Stark shift of phenylarsine at 100 kV/cm

Treat phenylarsine (SMILES [AsH2]c1ccccc1), with the dihedral C–C–As–(lone pair) near 0°, as a rigid rotor with principal axes a, b and c, ignoring nuclear spin and any torsion or inversion (whose tunnelling can average away a component of a real dipole). Its calculated dipole (B3LYP/def2-SVPD) is 0.91 D along the a axis and 0.29 D along the b axis. With no angular momentum about the field, a state is a function of the field's direction n = (x, y, z) in the frame (a, b, c). In GHz, with its rounded rotational constants, a coupling of 0.5034 per D·kV/cm and L = −i n×∇ on the unit sphere,

H = 5.4 L_x² + 0.94 L_y² + 0.807 L_z² − 45.8x − 14.6y.

Bound its lowest eigenvalue E, and how well 100 kV/cm orients the dipole. All claims are about this model, not about experiment.

Bounds, including derived ones and any figure marked "at least", are rounded outwards (lower ones down, upper ones up), and the field term's minimum is rounded down. Gaps and percentages come from the printed bounds.

The field term alone gives E ≥ −48.0708. To use the kinetic energy, take Barta's bound E ≥ min Hψ/ψ with ψ = exp(k·n). The linear part of this local energy is (1.747k_x − 45.8)x + (6.207k_y − 14.6)y, when k_z = 0, and the rest is −5.4(n×k)_x² − 0.94(n×k)_y² − 0.807(n×k)_z². Cancelling the linear part, with k ≈ (26.2, 2.35, 0), proves E ≥ −676, worse than before. The better choice k = (4.3, 0.9, 0) has

Hψ/ψ ≈ −38.2879x − 9.0137y − 0.6537x² + 6.2462xy − 14.9214y² − 21.7546z².

Add 21.755(x² + y² + z² − 1), which is zero, and complete the squares:

21.1(x + 0.148y − 0.9072)² + 6.371(y − 0.2627)² + 0.0004z² − 39.5627.

Done in exact fractions, this gives E ≥ −39.563.

From above, k = (4.8, 1.04, 0) has |⟨n⟩| = coth 2|k| − 1/(2|k|) = 0.8981955, with |k| = 4.911375, and energy (0.8981955/4.911375)(0.8735·4.8² + 3.1035·1.04² − 45.8·4.8 − 14.6·1.04). Hence E ≤ −38.686.

For a convergent ladder, keep the spherical harmonics up to J, and within the rest replace the field term by its minimum, about −48.0708. That lowers H and leaves only shell J + 1 coupled; higher shells lie above 0.807(J + 2)(J + 3) − 48.0708. At J = 0 the coupled levels solve E = −45.8²/[3(−46.32 − E)] − 14.6²/[3(−41.86 − E)], the rest of shell 1 lies at −41.73, and the bound is the least of all these.

J | lower | Ritz (upper) | gap/|E| | time
0 | −60 | 0 | 155% | 5 ms
1 | −57 | −26 | 80% | 4 ms
2 | −52 | −34 | 47% | 6 ms
3 | −45.3 | −37.6 | 20% | 6 ms
4 | −39.8 | −38.4 | 3.6% | 7 ms
5 | −38.771 | −38.677 | 0.24% | 8 ms
6 | −38.7114 | −38.7048 | 0.017% | 10 ms
7 | −38.70798 | −38.70760 | 0.00098% | 10 ms
8 | −38.707808 | −38.707791 | 4.4×10⁻⁵% | 20 ms
9 | −38.707802 | −38.707800 | 5.2×10⁻⁶% | 30 ms

So the exponentials miss E by 2.2% from below and 0.056% from above, and the ladder passes them at J = 5 and J = 6. Second-order perturbation theory, −(45.8²/1.747 + 14.6²/6.207)/3 = −412, is too low by at least 370. Harmonic libration about the field, with quanta 8.808 and 11.40, gives half their sum less 48.0708, or −37.97, too high by at least 0.73. Taken alone, the dipole along a gives [−37.300, −37.299] and the dipole along b gives [−6.9579, −6.9578]; their sum is too low by at least 5.5.

E is concave in the field, and its slope against the relative field is −√(45.8² + 14.6²)⟨cos⟩, for the angle between dipole and field. At 99 and 101 kV/cm it is at least −38.27752 and −39.13834, against at most −38.7078 midway. So (−38.27752 + 38.7078)/0.01 ≤ √(45.8² + 14.6²)⟨cos⟩ ≤ (−38.7078 + 39.13834)/0.01, and for phenylarsine ⟨cos⟩ lies in [0.89509, 0.89564]. The last Ritz state has ⟨n⟩ = (0.878, 0.193, 0), uncertified, for a dipole along (0.953, 0.304, 0). The next eigenvalue of this H, 1.747 above E without a field, lies in [−26.93317, −26.93313] by the last row's matrices, which is 11.7746 to 11.7747 above it.

Gaps and ratios use the printed bounds unless stated. Intermediate decimals and uncertified values are each rounded from full precision. The comparisons with E use the table's best bounds, which are tighter than the worked exponentials'.